Bound states of a network with eight attractive vertices and three leads

The wires are AB, AC, AD, BD, CJ, EF, GH of length 1; DE, DJ of length 2; CG, EG, HI, IJ of length 3. Half-infinite leads start at A, D and I. A continuous ψ has the energy ∫ψ′² + Σαψ(vertex)², with α = −2 at A, D and I; α = −1 at B, F, G, H and J; α = 0 at C and E. Count the levels λ = −κ² below the continuum, and bound them.

Bounds on λ and κ are rounded outwards (lower ones down, upper ones up), and for the supersolution κ coth κℓ is rounded down and κ/sinh κℓ up. Percentages and factors come from the printed bounds, and are rounded up.

For given vertex values, named after the vertices, the least energy is approached with ψ linear on the wires and nearly constant on the leads:

A² + B² + 7C²/3 + D² + 11E²/6 + 2G²/3 + H²/3 − 4I²/3 + 5J²/6 − 2AB − 2AC − 2AD − 2BD − 2CG/3 − 2CJ − DE − DJ − 2EF − 2EG/3 − 2GH − 2HI/3 − 2IJ/3
= (B − A − D)² + (1/3)(H − 3G − I)² − (5/3)(I + 3G/5 + J/5)² + (7/3)(C − 3A/7 − G/7 − 3J/7)² − (3/7)(A + 14D/3 + G/3 + J)² + (9/10)(J + 5D/3 + 2G/9)² + (41/6)(D − 3E/41 + 2G/41)² − (662/369)(G + 57E/331)² + (1837/993)(E − 993F/1837)² − (993/1837)F².

With four negative squares, there are exactly four negative levels.

Cutting every wire at its midpoint lowers all levels, and forcing ψ = 0 at a vertex's neighbours raises the lowest. Either way, each attractive vertex is left at the centre of a star, whose κ solves one equation.

vertex | cut star | pinned star
A | κ[1 + 3 tanh(κ/2)] = 2, κ ≤ 0.889 | unbound: Σ1/ℓ = 3 ≥ 2
B | κ[2 tanh(κ/2)] = 1, κ ≤ 1.044 | unbound: Σ1/ℓ = 2 ≥ 1
D | κ[1 + 2 tanh(κ/2) + 2 tanh(κ)] = 2, κ ≤ 0.697 | unbound: Σ1/ℓ = 3 ≥ 2
F | κ[tanh(κ/2)] = 1, κ ≤ 1.544 | unbound: Σ1/ℓ = 1 ≥ 1
G | κ[tanh(κ/2) + 2 tanh(3κ/2)] = 1, κ ≤ 0.589 | unbound: Σ1/ℓ = 5/3 ≥ 1
H | κ[tanh(κ/2) + tanh(3κ/2)] = 1, κ ≤ 0.816 | unbound: Σ1/ℓ = 4/3 ≥ 1
I | κ[1 + 2 tanh(3κ/2)] = 2, κ ≤ 0.761 | κ[1 + 2 coth(3κ)] = 2, κ ≥ 0.648
J | κ[tanh(κ/2) + tanh(κ) + tanh(3κ/2)] = 1, κ ≤ 0.627 | unbound: Σ1/ℓ = 11/6 ≥ 1

So −2.39 ≤ λ₁ ≤ −0.419.

For given vertex values, the least energy plus κ²∫ψ² is a quadratic form. Its matrix Q has the diagonal α + κ×(leads) + Σκ coth κℓ and the off-diagonals −κ/sinh κℓ. At κ = 0.9, (κ coth κℓ, κ/sinh κℓ) is (1.256, 0.877) for ℓ = 1; (0.950, 0.306) for ℓ = 2; (0.908, 0.122) for ℓ = 3. Rounded down and applied to (6, 8, 3, 7, 30, 103, 4, 4, 2, 3), Q gives

A: 2.668×6 − 0.877×(8 + 3 + 7) = 0.222
B: 1.512×8 − 0.877×(6 + 7) = 0.695
C: 3.420×3 − 0.877×(6 + 3) − 0.122×4 = 1.879
D: 3.312×7 − 0.877×(6 + 8) − 0.306×(30 + 3) = 0.808
E: 3.114×30 − 0.306×7 − 0.877×103 − 0.122×4 = 0.459
F: 0.256×103 − 0.877×30 = 0.058
G: 2.072×4 − 0.122×(3 + 30) − 0.877×4 = 0.754
H: 1.164×4 − 0.877×4 − 0.122×2 = 0.904
I: 0.716×2 − 0.122×(4 + 3) = 0.578
J: 2.114×3 − 0.877×3 − 0.306×7 − 0.122×2 = 1.325

Such a positive vector with no negative row (a supersolution) makes Q positive semidefinite, so λ₁ ≥ −0.81. In general Q has one negative pivot for each level below −κ². Take the pivots from A to J.

At κ = 0.896 they are 2.66, 1.22, 3.05, 1.79, 3.05, 0.0019, 1.37, 0.597, 0.680, 1.07, and at 0.895 the negative one is J's −8.1, so −0.8029 ≤ λ₁ ≤ −0.8010.
At κ = 0.731 they are 2.25, 0.971, 2.58, 0.322, 2.34, −0.187, 1.67, 0.419, 0.165, 0.013, and at 0.73 the negative ones are F's −0.19 and J's −0.038, so −0.5344 ≤ λ₂ ≤ −0.5329.
At κ = 0.686 they are 2.14, 0.904, 2.44, −0.191, 3.36, −0.103, 1.58, 0.320, 0.0044, 1.97, and at 0.685 the negative ones are D's −0.20, F's −0.11 and J's −31, so −0.4706 ≤ λ₃ ≤ −0.4692.
At κ = 0.506 they are 1.76, 0.645, 1.78, −3.60, 2.35, −0.307, 1.19, −0.133, 0.027, 0.235, and at 0.505 the negative ones are D's −3.6, F's −0.31, H's −0.14 and J's −0.36, so −0.2561 ≤ λ₄ ≤ −0.2550.

Against those upper bounds, κ² of the deepest cut stars overstates the binding energies by at most a factor of 3.0, a factor of 2.1, 69% and a factor of 2.7, and the supersolution, with κ set just above the numerical ground state's, overstates the first by at most 1.2%.